Ising model on the triangular lattice, with J₁, J₂, J₃, J₆ and h

The infinite triangular lattice consists of the integer points (x, y), with metric R² = x² + xy + y². Each site has a spin σ = ±1, and H = Σ J σᵢσⱼ − Σ h σᵢ, counting each pair once, with couplings labelled by symmetry class.

class | R² | example | pairs per site
1 | 1 | (0,0) to (1,0) | 3
2 | 3 | (0,0) to (1,1) | 3
3 | 4 | (0,0) to (2,0) | 3
6 | 12 | (0,0) to (2,2) | 3

Bound the ground-state energy per site, E₀, for (J₁, J₂, J₃, J₆, h) = (3, 1, −1, −1, 10), (4, 2, 1, 1, 16), (5, 1, −1, 1, 35), (8, 1, 2, 1, 25) and (4, −3, 1, 4, 8).

With spatial averages M = ⟨σ⟩ and C = ⟨σᵢσⱼ⟩, the energy per site is E = 3J₁C₁ + 3J₂C₂ + 3J₃C₃ + 3J₆C₆ − hM. An inequality that holds in every state of a small cluster can be averaged over all the cluster's symmetry images. That makes it a linear constraint on these moments in any configuration, periodic or not. Below, a, b, c, … are the values on a cluster's sites, in order, and brackets give the classes of their pairs. Each step adds a constraint that the last optimum violates, and minimizes E again. The steps were picked from a wider search, with the final certificate known.

For (3, 1, −1, −1, 10), E = −10M + 9C₁ + 3C₂ − 3C₃ − 3C₆. Term by term, E ≥ −28 at the moments (M, C₁, C₂, C₃, C₆) = (1, −1, −1, 1, 1).
On the pair a (0,0), b (1,0) [in class 1], L₁ = ⟨(1−a)(1−b)⟩ = 1 − 2M + C₁ ≥ 0. It was −2 at the last optimum; now linear programming gives E ≥ −18 at (0, −1, −1, 1, 1).
On the equilateral triangle a (0,0), b (1,0), c (0,1) [all pairs in class 1], ⟨(a+b+c)²⟩ = 3 + 6C₁ ≥ 1, as the sum is odd, so L₂ = 1 + 3C₁ ≥ 0. It was −2; now E ≥ −46/3 at (1/3, −1/3, −1, 1, 1).
On (2,0), (0,1), (1,2) [all pairs in class 2], (a+b+c)² ≥ 1 gives L₃ = 1 + 3C₂ ≥ 0. It was −2; now E ≥ −40/3 at (1/3, −1/3, −1/3, 1, 1).
On the centred triangle a (1,−1), b (−1,0), c (0,0), d (0,1) [ac, bc, cd in class 1; ab, ad, bd in 2], ⟨(a+b+c+d−1)²⟩ = 5 − 8M + 6C₁ + 6C₂ ≥ 1, so L₄ = 2 − 4M + 3C₁ + 3C₂ ≥ 0. It was −4/3; now E ≥ −12 at (1/3, −1/3, 1/9, 1, 1).
On (0,0), (2,0), (0,1) [ac in 1; bc in 2; ab in 3], (a−b+c)² ≥ 1 gives L₅ = 1 + C₁ − C₂ − C₃ ≥ 0. It was −4/9; now E ≥ −11 at (1/2, 0, 0, 1, 1).
The certificate is E + 11 = (3/2)L₁ + (7/4)L₄ + (9/4)L₅ + (3/4)(1 − C₃) + 3(1 − C₆), in which no term is negative. From above, a search of periodic cells suggests σ = −1 only at (0,0), with periods (2,0), (0,2) (4-site 2×2 cell). Per cell 6 of 12, 6 of 12, 0 of 12 and 0 of 12 pairs are antiparallel, which matches the optimum, so E₀ = −11.
Relative to the ordering energy (a uniformly random configuration’s energy minus this one’s), 11, the gap went 155%, 64%, 39%, 21%, 9.1%, 0, and dropping one constraint reopens it to 9.1% (L₁), 21% (L₄) or 9.1% (L₅). The simpler choice of σ = −1 only where y ≡ 0 mod 2 (2-site cell) has moments (0, −1/3, −1/3, 1, 1), so the certificate's nonzero term is L₁ = 2/3, and it lies (3/2)·(2/3) = 1 above the lower bound.

For (4, 2, 1, 1, 16), E = −16M + 12C₁ + 6C₂ + 3C₃ + 3C₆. With L₁ to L₅, E ≥ −44/3 at (1/3, −1/3, 1/9, −1, −1).
On (0,0), (2,2) [in class 6], L₆ = ⟨(1−a)(1−b)⟩ = 1 − 2M + C₆ ≥ 0. It was −2/3; now E ≥ −38/3 at (1/3, −1/3, 1/9, −1, −1/3).
On (0,0), (2,0), (0,2) [all pairs in class 3], (a+b+c)² ≥ 1 gives L₇ = 1 + 3C₃ ≥ 0. It was −2; now E ≥ −32/3 at (1/3, −1/3, 1/9, −1/3, −1/3).
On the centred hexagon a (1,0), b (2,0), c (0,1), d (1,1), e (2,1), f (0,2), g (1,2) [ab, ac, ad, bd, be, cd, cf, de, df, dg, eg, fg in 1; ae, af, bc, bg, cg, ef in 2; ag, bf, ce in 3], ⟨(a+b+c+d+e+f+g−2)²⟩ = 11 − 28M + 24C₁ + 12C₂ + 6C₃ ≥ 1, so L₈ = 5 − 14M + 12C₁ + 6C₂ + 3C₃ ≥ 0. It was −4; now E ≥ −8 at (0, −1/3, −1/3, 1/3, −1).
On (2,−2), (−2,0), (0,2) [all pairs in class 6], (a+b+c)² ≥ 1 gives L₉ = 1 + 3C₆ ≥ 0. It was −2; now E ≥ −20/3 at (1/3, −1/3, 5/9, 1/9, −1/3).
The certificate is E + 20/3 = L₆ + L₈ + (2/3)L₉. Take σ = −1 only where y ≡ 0 mod 3 (3-site cell). Per cell 4 of 9, 6 of 9, 4 of 9 and 6 of 9 pairs are antiparallel, and the moments are (1/3, 1/9, −1/3, 1/9, −1/3), so E₀ = −20/3.
Relative to the ordering energy, 20/3, the gap went 120%, 90%, 60%, 20%, 0, and dropping one constraint reopens it to 20% (L₆), 60% (L₈) or 20% (L₉). The simpler choice of σ = −1 only where y ≡ 0 mod 2 (2-site cell) has moments (0, −1/3, −1/3, 1, 1), so the certificate's nonzero terms are L₆ = 2, L₈ = 2 and L₉ = 4, and it lies 2 + 2 + (2/3)·4 = 20/3 above the lower bound.

For (5, 1, −1, 1, 35), E = −35M + 15C₁ + 3C₂ − 3C₃ + 3C₆. With L₁ to L₉, E ≥ −21 at (1, 1, −1/3, 1, 1).
On (0,0), (1,1) [in class 2], L₁₀ = ⟨(1−a)(1−b)⟩ = 1 − 2M + C₂ ≥ 0. It was −4/3; now E ≥ −41/2 at (1/2, 0, 0, 1, 0).
On (−2,0), (0,0), (0,2) [ab, bc in 3; ac in 6], (a−b+c)² ≥ 1 gives L₁₁ = 1 − 2C₃ + C₆ ≥ 0. It was −1; now E ≥ −473/25 at (13/25, 1/25, 1/25, 13/25, 1/25).
On the centred triangle a (2,−2), b (−2,0), c (0,0), d (0,2) [ac, bc, cd in 3; ab, ad, bd in 6], ⟨(a+b−c+d−1)²⟩ = 5 − 4M − 6C₃ + 6C₆ ≥ 1, so L₁₂ = 2 − 2M − 3C₃ + 3C₆ ≥ 0. It was −12/25; now E ≥ −37/2 at (1/2, 0, 0, 2/3, 1/3).
On the sites of L₈, ⟨(a+b+c+d+e+f+g−4)²⟩ = 23 − 56M + 24C₁ + 12C₂ + 6C₃ ≥ 1, so L₁₃ = 11 − 28M + 12C₁ + 6C₂ + 3C₃ ≥ 0. It was −1; now E ≥ −91/5 at (3/5, 1/5, 1/5, 11/15, 7/15).
The certificate is E + 91/5 = (57/5)L₁ + (6/5)L₁₀ + (9/10)L₁₁ + (7/10)L₁₂ + (3/10)L₁₃. Take σ = −1 only where 4x − y ≡ 0, 2 mod 10 (10-site cell). Per cell 12 of 30, 12 of 30, 4 of 30 and 8 of 30 pairs are antiparallel, which matches the optimum, so E₀ = −91/5.
Relative to the ordering energy, 91/5, the gap went 15%, 13%, 4.0%, 1.6%, 0, and dropping one constraint reopens it to 11% (L₁), 4.4% (L₁₀), 1.6% (L₁₁), 1.4% (L₁₂) or 1.6% (L₁₃). For general couplings the multipliers are (6h − 21J₁ − 36J₂ − 12J₃ − 24J₆)/5 on L₁, (3h − 18J₁ − 3J₂ − 6J₃ − 12J₆)/5 on L₁₀, (18J₁ + 18J₂ − 24J₃ − 18J₆ − 3h)/10 on L₁₁, (8J₃ + 16J₆ + h − 6J₁ − 6J₂)/10 on L₁₂ and (6J₁ + 6J₂ + 2J₃ + 4J₆ − h)/10 on L₁₃. Varying h alone, the proof holds for 33 ≤ h ≤ 38. Below 33 the structure is beaten by σ = −1 only where 3x − y ≡ 0, 2 mod 8 (8-site cell), with moments (1/2, 0, 1/6, 2/3, 1/3). Above 38 it is beaten by σ = +1 everywhere, with moments (1, 1, 1, 1, 1).

For (8, 1, 2, 1, 25), E = −25M + 24C₁ + 3C₂ + 6C₃ + 3C₆. With L₁ to L₁₃, E ≥ −17 at (1/3, −1/3, 7/9, −1/3, −1/3).
On the rhombus a (0,0), b (1,0), c (0,1), d (1,1) [ab, ac, bc, bd, cd in 1; ad in 2], ⟨(a+b+c+d−1)²⟩ = 5 − 8M + 10C₁ + 2C₂ ≥ 1, so L₁₄ = 2 − 4M + 5C₁ + C₂ ≥ 0. It was −2/9; now E ≥ −49/3 at (1/3, −1/3, 1, −1/3, −1/3).
On (0,0), (1,1), (2,2) [ab, bc in 2; ac in 6], (a−b+c)² ≥ 1 gives L₁₅ = 1 − 2C₂ + C₆ ≥ 0. It was −4/3; now E ≥ −181/13 at (5/13, −3/13, 9/13, −1/3, 5/13).
On a (0,0), b (1,0), c (2,0), d (0,1), e (1,1), f (0,2) [ab, ad, bc, bd, be, ce, de, df, ef in 1; ae, bf, cd in 2; ac, af, cf in 3], ⟨(a+b+c+d+e+f−1)²⟩ = 7 − 12M + 18C₁ + 6C₂ + 6C₃ ≥ 1, so L₁₆ = 1 − 2M + 3C₁ + C₂ + C₃ ≥ 0. It was −4/39; now E ≥ −68/5 at (2/5, −1/5, 3/5, −1/5, 1/5).
On the sites of L₈, ⟨(a+b+c+2d+e+f+g−3)²⟩ = 19 − 48M + 36C₁ + 12C₂ + 6C₃ ≥ 1, so L₁₇ = 3 − 8M + 6C₁ + 2C₂ + C₃ ≥ 0. It was −2/5; now E ≥ −13 at (1/3, −1/9, 1/3, −1/3, −1/3).
On the sites of L₁₂, ⟨(a+b+c+d−1)²⟩ = 5 − 8M + 6C₃ + 6C₆ ≥ 1, so L₁₈ = 2 − 4M + 3C₃ + 3C₆ ≥ 0. It was −4/3; now E ≥ −245/19 at (5/19, −5/19, 7/19, −1/19, −5/19).
The certificate is E + 245/19 = (15/38)L₁₄ + (45/19)L₁₅ + (129/38)L₁₆ + (75/38)L₁₇ + (4/19)L₁₈. Take σ = −1 only where 2x − 3y ≡ 0, 1, 2, 8, 9, 12, 13 mod 19 (19-site √19×√19 cell). Per cell 36 of 57, 18 of 57, 30 of 57 and 36 of 57 pairs are antiparallel, which matches the optimum, so E₀ = −245/19.
Relative to the ordering energy, 245/19, the gap went 32%, 27%, 8.0%, 5.5%, 0.82%, 0, and dropping one constraint reopens it to 0.17% (L₁₄), 16% (L₁₅), 7.0% (L₁₆), 5.5% (L₁₇) or 0.82% (L₁₈). As C₆ = −5/19 + (24/19)L₁₄ − (8/19)L₁₅ − (14/19)L₁₆ − (13/19)L₁₇ + (9/19)L₁₈, any configuration within ε of E₀ has −5/19 − (26/75)ε ≤ C₆ ≤ −5/19 + (16/5)ε.

For (4, −3, 1, 4, 8), E = −8M + 12C₁ − 9C₂ + 3C₃ + 12C₆. With L₁ to L₁₈, E ≥ −37/3 at (1/6, −1/3, 1/3, 0, −1/3).
On a (1,−1), b (2,−1), c (3,−1), d (0,0), e (1,0), f (2,0), g (3,0), k (−1,1), l (0,1), m (1,1), o (2,1), p (3,1), r (−1,2), s (0,2), t (1,2), u (2,2), v (−1,3), w (0,3), β (1,3), add these lines, whose means follow the arrows:
  −(b + d + e + f + g + l + o + r + s + t + u + w) − 2(a + c + k + p + v + β) − 4m → −28M
  2(em + fm + lm + mo + ms + mt) + ab + ad + ae + bc + be + bf + cf + cg + de + dk + dl + ef + el + fg + fo + go + gp + kl + kr + lr + ls + op + ot + ou + pu + rs + rv + st + sv + sw + tu + tw + tβ + uβ + vw + wβ → 48C₁
  bm + dm + gm + mr + mu + mw → 6C₂
  ac + ak + am + cm + cp + km + kv + mp + mv + mβ + pβ + vβ → 12C₃
  ap + av + ck + cβ + kβ + pv → 6C₆
Over 2¹⁹ states the least sum is −20, so L₁₉ = 10 − 14M + 24C₁ + 3C₂ + 6C₃ + 3C₆ ≥ 0. It was −1/3; now E ≥ −404/33 at (8/33, −3/11, 1/3, −1/99, −1/3).
On a (1,−2), b (4,−2), c (2,−1), d (0,0), e (1,0), f (2,0), g (3,0), k (−2,1), l (0,1), m (1,1), o (2,1), p (4,1), r (−1,2), s (0,2), t (1,2), u (2,2), v (0,3), w (−2,4), β (1,4), add:
  −2(a + b + k + p + w + β) − 4(c + d + g + r + u + v) − 6(e + f + l + o + s + t) − 8m → −80M
  6(em + fm + lm + mo + ms + mt) + 4(ef + el + fo + ls + ot + st) + 2(ce + cf + de + dl + fg + go + lr + ou + rs + sv + tu + tv) → 84C₁
  2(eo + es + fl + ft + lt + os) − (ac + ad + bc + bg + dk + gp + kr + pu + rw + uβ + vw + vβ) → 0, in class 2
  2(ae + bf + cl + co + df + ds + eg + er + et + fs + fu + gt + kl + lo + lv + op + ov + rt + su + sw + tβ) → 42C₃
  4(cv + du + gr) + 3(ag + ar + bd + bu + ck + cp + dw + gβ + kv + pv + rβ + uw) → 48C₆
Over 2¹⁹ states the least sum is −58, so L₂₀ = 29 − 40M + 42C₁ + 21C₃ + 24C₆ ≥ 0. It was −4/11; now E ≥ −1504/123 at (28/123, −35/123, 1/3, 1/369, −1/3).
On the sites of L₂₀, add:
  −2(c + d + g + r + u + v) − 8(a + b + k + m + p + w + β) → −68M
  2(ce + cf + de + dl + ef + el + em + fg + fm + fo + go + lm + lr + ls + mo + ms + mt + ot + ou + rs + st + sv + tu + tv) → 48C₁
  −2(cm + dm + gm + mr + mu + mv) − 7(ac + ad + bc + bg + dk + gp + kr + pu + rw + uβ + vw + vβ) − 8(cd + cg + dr + gu + rv + uv) → −144C₂
  −2(ae + bf + cl + co + df + ds + eg + er + fu + gt + kl + lv + op + ov + rt + su + sw + tβ) → −36C₃
  18(cv + du + gr) + 10(ag + ar + bd + bu + ck + cp + dw + gβ + kv + pv + rβ + uw) → 174C₆
  4(ab + ak + am + bm + bp + km + kw + mp + mw + mβ + pβ + wβ) − 8(cr + cu + dg + dv + gv + ru) → 0, in a further class 5, with R² = 9
Over 2¹⁹ states the least sum is −130, so L₂₁ = 65 − 34M + 24C₁ − 72C₂ − 18C₃ + 87C₆ ≥ 0. It was −322/123; now E ≥ −2363/194 at (35/194, −343/1164, 1/3, −13/194, −1/3).
The certificate is E + 2363/194 = (969/776)L₉ + (3465/776)L₁₅ + (159/388)L₁₉ + (4/97)L₂₀ + (7/388)L₂₁. Take σ = −1 only where x − y ≡ 0, 1 mod 4 (4-site cell). Per cell 8 of 12, 4 of 12, 8 of 12 and 8 of 12 pairs are antiparallel, and the moments are (0, −1/3, 1/3, −1/3, −1/3), so −2363/194 ≤ E₀ ≤ −12. The gap, (7/388)·10 = 35/194, comes from L₂₁ = 10. The search did not close it.
Relative to the ordering energy, 12, the gap went 2.8%, 2.0%, 1.9%, 1.5%, and dropping one constraint widens it to 5.4% (L₉), 13% (L₁₅), 2.4% (L₁₉), 1.6% (L₂₀) or 1.9% (L₂₁). The simpler choice of σ = −1 only where x − y ≡ 0 mod 3 (3-site √3×√3 cell) has moments (1/3, −1/3, 1, −1/3, 1), so the certificate's nonzero terms are L₉ = 4, L₁₉ = 4/3, L₂₀ = 56/3 and L₂₁ = 200/3, and it lies (969/776)·4 + (159/388)·(4/3) + (4/97)·(56/3) + (7/388)·(200/3) = 4373/582 above the lower bound.

The searches whose results were kept took 6 s.